Delsarte–Yudin bounds for 138 particles on the sphere S²² with the image-screened repulsion 1/r − 1/√(r² + 0.36)

N = 138 classical particles lie on the unit sphere in ℝ²³, and r is the chord between two. The energy E sums 1/r − 1/√(r² + 0.36) over all 9453 pairs, and E₀ is its minimum.

Bounds are rounded outwards (lower ones down, upper ones up). Gaps come from the printed bounds.

Write 1/r − 1/√(r² + 0.36) as f(t), with t = x·y = 1 − r²/2. The zonal polynomials of S²² are P₁ = t, P₂ = (23t² − 1)/22, P₃ = (25t³ − 3t)/22, P₄ = (225t⁴ − 50t² + 1)/176, … By the addition theorem, each structure factor S_k = 1 + (1/69) Σ_pairs P_k(t) is a sum of squares. For h = Σ c_k P_k,
E = 9522 c₀ − 69 h(1) + Σ_pairs (f − h) + 69 Σ_(k≥1) c_k S_k,
so E₀ ≥ 9522 c₀ − 69 h(1) if h ≤ f and c₁, c₂, … ≥ 0.

Where should h touch f? The uniform moments are ⟨t^j⟩ = 0, 1/23, 0, 3/575, … If S₁ to S_m vanished, a particle's 137 partners would have Σ t^j = 138⟨t^j⟩ − 1 = −1, 5, −1, −7/25, … up to j = m. Rule m, the Gauss or Radau quadrature for these sums, puts w partners at each root t of a polynomial. As f's derivatives are nonnegative, its Hermite interpolant there is an h ≤ f. Each has c_k ≥ 0, and proves E₀ ≥ 69 Σ w f. The last column is the rule's own 1 + Σ w P_(m+1)(t), which no real configuration can make negative. All entries are calculated from the unrounded t and w.
m | polynomial | t (w) | f(t) | lower bound | S_(m+1)
1 | 137t + 1 | −0.007 (137) | 0.05560 | 525.5 | −5.2
2 | (t + 1)(34t − 1) | −1 (4.89), 1/34 (132.11) | 0.02109, 0.05853 | 540.6 | −4.4
3 | 57t² + 11t − 2 | −0.307 (39.5), 0.114 (97.5) | 0.03863, 0.06638 | 551.838 | 0.83
At m = 4 the rule needs w = −1.4 at t = −1. Rule 3 has S₅ = 1.3, S₆ = 1.0, S₇ = 0.91, S₈ = 1.0, S₉ = 1.0, and nothing negative up to k = 16, so by duality those degrees add nothing.

For an explicit h of degree 3, round the nodes to −0.3, −0.3, 0.1, 0.1 (doubled where h is tangent). Calculated unrounded and shown to 7 decimals, f's divided differences are
order 0: 0.0389355, 0.0389355, 0.0649422, 0.0649422
order 1: 0.0421641, 0.0650167, 0.0990803
order 2: 0.0571316, 0.0851588
order 3: 0.0700679
h = 0.0389355 + 0.0421641(t + 0.3) + 0.0571316(t + 0.3)² + 0.0700679(t + 0.3)²(t − 0.1)
= 0.0560959 + 0.0785451t + 0.0921656t² + 0.0700679t³
= 0.0601031 + 0.0869533 P₁ + 0.0881584 P₂ + 0.0616598 P₃.
Here f − h = (t + 0.3)²(t − 0.1)² f⁽⁴⁾(ξ)/24 ≥ 0, h(1) = 0.2968746 and E₀ ≥ 551.81.

The best of 100 numerical descents has, numerically, 138 inequivalent sites, with t from −0.522 to 0.268. Its verified energy gives 551.838 ≤ E₀ ≤ 552.493. Random positions average 574.13, so the correlation energy (the amount that the upper bound saves) is 21.64. Relative to the correlation energy, the gap is 125% at degree 1, 55% at 2 and 3.0% at 3.

Of the remaining gap of 0.655, Σ (f − h) supplies 87.2% (all shares are uncertified, and from unrounded values). Here the trial's pairs are assigned to the relaxed optimum's nearest shell in t:
r | partners, relaxed | partners, trial | share of gap
1.331 | 97.5 | 99.58 | 57.9%
1.617 | 39.5 | 37.42 | 29.3%
The S_k supply 12.8%. Forbidding P_k at degree 3 adds the last column to the relative gap. A 0 means zero within the solvers' tolerance.
k | c_k | relaxed S_k | trial S_k | share of gap | loss
1 | 0.0872 | 0 | 6.9×10⁻⁸ | under 0.1% | 972%
2 | 0.0892 | 0 | 0.00043 | 0.4% | 121%
3 | 0.0630 | 0 | 0.019 | 12.4% | 52%

No slack term can exceed the gap, so a ground state has every r ≥ 0.44 (by interval bounds on the last f − h; the trial's least is 1.210) and S₁ ≤ 0.655/(69c₁) ≤ 0.11, or |Σx| ≤ 3.9.